Two atoms in a one-dimensional trap with a point barrier

Atoms A and B of masses 3 and 1 move on a continuous line, each in a harmonic trap with ħ = ω = 1, at whose centre sits a fixed point barrier C. Pairs repel by gδ(x − x′), with g(AB) = 1, g(AC) = 0.5 and g(BC) = 2. E is the lowest level of odd parity.

Bounds are rounded outwards (lower ones down, upper ones up). Gaps come from the printed numbers.

In mass-scaled coordinates this is a plane oscillator, where a pair of reduced mass μ makes a δ line of strength γ = g√μ: 1√(3/4) = 0.86603 for AB, 0.5√3 = 0.86603 for AC and 2√1 = 2.0000 for BC. Each ordering fills a wedge of angle φ, with cos²φ = (3/4) × 3/3² = 1/4 (60.00°) for BAC, cos²φ = (3/4) × 1/1² = 3/4 (30.00°) for ABC and φ = 90° for ACB. Free levels are 2, 2, 4, 4, 4, 4, 6, 6, …, and hard cores on all three pairs give 1 + 180°/90.00° in ACB, so 2 ≤ E ≤ 3.

In the free states with (1, 0) and (0, 1) quanta along and across AB, √π V = 0.86603 × [[1, 0], [0, 0]] + 0.86603 × [[1/4, 0.4330], [0.4330, 3/4]] + 2.0000 × [[3/4, −0.4330], [−0.4330, 1/4]] ≈ [[2.583, −0.491], [−0.491, 1.150]], with eigenvalues 0.998 and 2.735, so first order estimates 2 + 0.998/√π = 2.563.

Weinstein weakens each line by letting it act on only n Hermite modes. With G their free resolvent, each negative eigenvalue of 1/γ + G(ε) is a level lifted above ε. Take ε = 2.4 and the mode x exp(−x²/2), which leaves 0.9 for the motion across. On one line G = Γ(−0.2)/2Γ(0.3) = −0.9729. Between lines whose directions differ by θ, √π G = Σⱼ C(2j, j) 4⁻ʲ cos²ʲ⁻¹θ (cos²θ − 2j sin²θ)/(2j + 2 − ε):
AB and AC, θ = 60.00°: √(1/4) × [−1/0.4 − (5/8)/1.6 − (33/128)/3.6 − (85/1024)/5.6 − 0.0246/7.6 + …], so the whole series gives G = −0.8410
AB and BC, θ = 30.00°: √(3/4) × [−1/0.4 + (1/8)/1.6 − (9/128)/3.6 − (135/1024)/5.6 − 0.144/7.6 + …], so G = −1.2391
AC and BC, θ = 180° − 90.00°: G = 0 at a right angle.
On AB, AC and BC, 1/γ + G = [[1.1547 − 0.9729, −0.8410, −1.2391], [−0.8410, 1.1547 − 0.9729, 0], [−1.2391, 0, 0.5000 − 0.9729]], with eigenvalues −1.59, −0.017 and 1.50. Of two free levels under 2.4, none can stay, so E ≥ 2.4. At 2.45, [[0.346, −0.767, −1.103], [−0.767, 0.346, 0], [−1.103, 0, −0.309]] lifts one of two, too few.

Rayleigh–Ritz with polynomials in each wedge's polar coordinates gives upper bounds. Gaps are relative to the shift from 2, about 0.405.
n | trial functions | lower | upper | gap | time
1 | 6 | 2.404 | 2.450 | 11% | 0.12 s
2 | 18 | 2.4050 | 2.4065 | 0.37% | 0.14 s
4 | 60 | 2.4050437 | 2.4050532 | 0.0023% | 0.17 s
8 | 126 | 2.4050495 | 2.4050508 | 0.00032% | 0.28 s
16 | 270 | 2.40505052 | 2.40505072 | 4.9×10⁻⁵% | 0.64 s
So 2.40505052 ≤ E ≤ 2.40505072. Eight modes give 2.355 without AB (whose trial ⟨V⟩ is 0.013), 2.060 without AC (whose trial ⟨V⟩ is 0.225) and 2.168 without BC (whose trial ⟨V⟩ is 0.041).

The same methods enclose the other low levels of this symmetry.
level | free | bounds (lower at n = 8) | all cores hard
second | 2 | [2.900772, 2.900796] | 1 + 180°/60.00° ≈ 4.000 in BAC
third | 4 | [4.346531, 4.346535] | 3 + 180°/90.00° ≈ 5.000 in ACB
fourth | 4 | [4.418377, 4.418379] | 1 + 360°/90.00° ≈ 5.000 in ACB
fifth | 4 | [4.627069, 4.627087] | 3 + 180°/60.00° ≈ 6.000 in BAC
sixth | 4 | [4.871513, 4.871578] | 1 + 360°/60.00° ≈ 7.000 in BAC

Scaling all couplings:
g(AB), g(AC), g(BC) | lower at n = 16 | upper
0.1, 0.05, 0.2 | 2.0544000 | 2.0544001
0.5, 0.25, 1 | 2.2379233 | 2.2379235
2, 1, 4 | 2.6064350 | 2.6064355
10, 5, 20 | 2.9072869 | 2.9072872